Is there a complete gap above band 3 of a hexagonal lattice with plane group p3m1?

An atom in the infinite continuum has H = −∇² + V with

V = −4 [cos 2x + cos 2y + cos(2x − 2y)] − 3 [sin(3x − 2y) − sin(3x − y) + sin(2x − 3y) − sin(2x + y) − sin(x − 3y) + sin(x + 2y)].

The coordinates are the phases bᵢ·r of the cell's reciprocal basis, so ∇² = ∂x² + ∂x∂y + ∂y², with energies in units of ħ²b₁²/2m. Reciprocal vectors G = (h, j) have integer entries, and |G|² = h² + hj + j². Bound Δ = min E₄(k) − max E₃(k), over the whole Brillouin zone of the primitive cell.

Bounds are rounded outwards (lower ones down, upper ones up), and squared distances are rounded up. Percentages and bounds on Δ come from the printed numbers, unless marked “before rounding” or “by slope”.

Term by term V ≥ −(4×3 + 3×6) = −30, and subdividing the cell proves V ≥ v = −18.5. Treated as separate oscillators (uncertified), the wells give Δ ≈ 3.6.

well at (in units of π) | per primitive cell | V | curvatures κ | quanta √(2κ) | lowest level
(0.15, 1.07) | 3 | −18.5 | 30.7, 70.1 | 7.84, 11.8 | −8.7
(0, 0) | 1 | −12.0 | 24.0, 24.0 | 6.93, 6.93 | −5.1
(4/3, 2/3) | 1 | −9.6 | 42.6, 42.6 | 9.23, 9.23 | −0.4

Symmetry and time reversal leave 1/12 of the zone, a triangle with corners Γ = (0, 0), M = (1/2, 0) and K = (1/3, 1/3), where |k|² ≤ 1/3. Plane waves up to a cutoff give upper bounds. On the rest H(k) ≥ d(G) = (|G| − |k|max)² − 18.5. If every d exceeds −5.7, subtracting Σ V|G⟩⟨G|V/(d + 5.7) over them (Schur) gives a lower matrix, whose levels below −5.7 are lower bounds at every k. Where a coarse search puts the edges, the two matrices give:

G² up to | waves | least d | E₃ at K | E₄ at Γ
3 | 13 | (√4 − 0.577)² − 18.5 ≈ −16.5 | ≤ −3.69, no lower bound | ≤ 0.01, no lower bound
4 | 19 | (√7 − 0.577)² − 18.5 ≈ −14.2 | ≤ −4.93, no lower bound | ≤ −3.79, no lower bound
13 | 55 | (√16 − 0.577)² − 18.5 ≈ −6.8 | ≤ −8.46, no lower bound | ≤ −5.55, no lower bound
27 | 97 | (√28 − 0.577)² − 18.5 ≈ 3.7 | [−9.55, −9.20] | [−5.823, −5.747]
49 | 187 | (√52 − 0.577)² − 18.5 ≈ 25.5 | [−9.3854, −9.3781] | [−5.76968, −5.76922]
81 | 301 | (√84 − 0.577)² − 18.5 ≈ 55.3 | [−9.38259, −9.38249] | [−5.76948, −5.76946]

With 301 waves, the symmetry points and corners show that Δ ≤ −5.76 + 9.39 = 3.63:

k | levels for V = 0 | lower bands, roughly | E₃ | E₄
Γ | 0, 1 (×6) | −9.4, −9.4 | [−9.39, −9.38] | [−5.77, −5.76]
M | 1/4 (×2), 3/4 (×2) | −9.4, −9.4 | [−9.39, −9.38] | [−5.77, −5.76]
K | 1/3 (×3), 4/3 (×3) | −9.4, −9.4 | [−9.39, −9.38] | [−5.77, −5.76]

In between, use that H(k) − |k|² is affine in k. Cut the domain into six cells and freeze the three lowest states of each centre. Their top Ritz value is at least E₃ and convex in k, so the corners prove E₃ ≤ −9.35:

corners | top Ritz value there
Γ, (1/4, 0), (1/12, 1/12) | −9.36, −9.36, −9.38
(1/12, 1/12), (1/4, 0), (1/6, 1/6) | −9.37, −9.37, −9.37
(1/6, 1/6), (1/3, 1/12), K | −9.36, −9.37, −9.35
(1/4, 0), (1/3, 1/12), (1/6, 1/6) | −9.37, −9.37, −9.37
(1/4, 0), M, (1/3, 1/12) | −9.36, −9.36, −9.38
(1/3, 1/12), M, K | −9.37, −9.36, −9.35

For E₄, cut the domain afresh, and in each cell add to the lower matrix a large multiple of the projector on the centre's three lowest states. That has rank three, so the least eigenvalue μ is still at most E₄. For any point c, μ − |k − c|² is concave in k, so its least value at the corners bounds the whole cell. With rounded entries this gives E₄ ≥ −5.80:

corners | μ there | c | squared distance to c | least difference
Γ, (1/4, 0), (1/6, 1/6) | −5.77, −5.77, −5.77 | (0.08, 0.08) | 0.02, 0.03, 0.03 | −5.80
(1/6, 1/6), (1/3, 1/12), (1/4, 1/4) | −5.77, −5.77, −5.77 | (0.25, 0.17) | 0.01, 0.01, 0.01 | −5.78
(1/4, 0), M, (1/6, 1/6) | −5.77, −5.77, −5.77 | (0.33, 0.08) | 0.02, 0.03, 0.03 | −5.80
(1/4, 1/4), (1/3, 1/12), K | −5.77, −5.77, −5.77 | (0.33, 0.21) | 0.01, 0.02, 0.02 | −5.79
(1/3, 1/12), (5/12, 1/6), K | −5.77, −5.77, −5.77 | (0.33, 0.21) | 0.02, 0.01, 0.02 | −5.79
(1/3, 1/12), M, (5/12, 1/6) | −5.77, −5.77, −5.77 | (0.42, 0.08) | 0.01, 0.01, 0.01 | −5.78

Conversely, E₃ ≥ −9.38259 at Γ and E₄ ≤ −5.76950 at M, so Δ ≤ 3.61309. The slack is the distance to that, as a share of its size. Now bisect the worst cell repeatedly, each half keeping its parent's bound if that is better. Here the corner values and distances aren't rounded. For comparison, the last column uses only that √(E + 18.5) has slope at most 1 in k, with at least as many cells.

cells | max E₃ ≤ | min E₄ ≥ | Δ ≥ | slack | time | Δ ≥, by slope
1 + 1 | −9.26 | −5.86 | 3.40 | 5.9% | 0.2 s | −0.96
6 + 6 | −9.354 | −5.791 | 3.563 | 1.4% | 1.6 s | 1.41
24 + 24 | −9.375 | −5.775 | 3.600 | 0.36% | 6.4 s | 2.51
100 + 100 | −9.3807 | −5.7709 | 3.6098 | 0.091% | 29 s | 3.06
400 + 400 | −9.38207 | −5.76983 | 3.61224 | 0.024% | 120 s | 3.33

So 3.61224 ≤ Δ ≤ 3.61309, and the gap is complete. Before rounding, the cutoff's uncertainty in the two levels behind the upper bound makes up 7.6% of this interval. The cells that could still hold the edges are too spread out to locate them. The oscillator estimate is about 1.0 times the gap.

The same proof at other depths gives:

V scaled by | max E₃ | min E₄ | Δ
0.25 | [−0.45, −0.44] | [−0.20, −0.19] | [0.24, 0.26]
0.5 | [−3.04, −3.03] | [−1.80, −1.79] | [1.23, 1.25]
0.75 | [−6.09, −6.08] | [−3.70, −3.69] | [2.38, 2.40]
1 | [−9.38259, −9.38207] | [−5.76983, −5.76950] | [3.61224, 3.61309]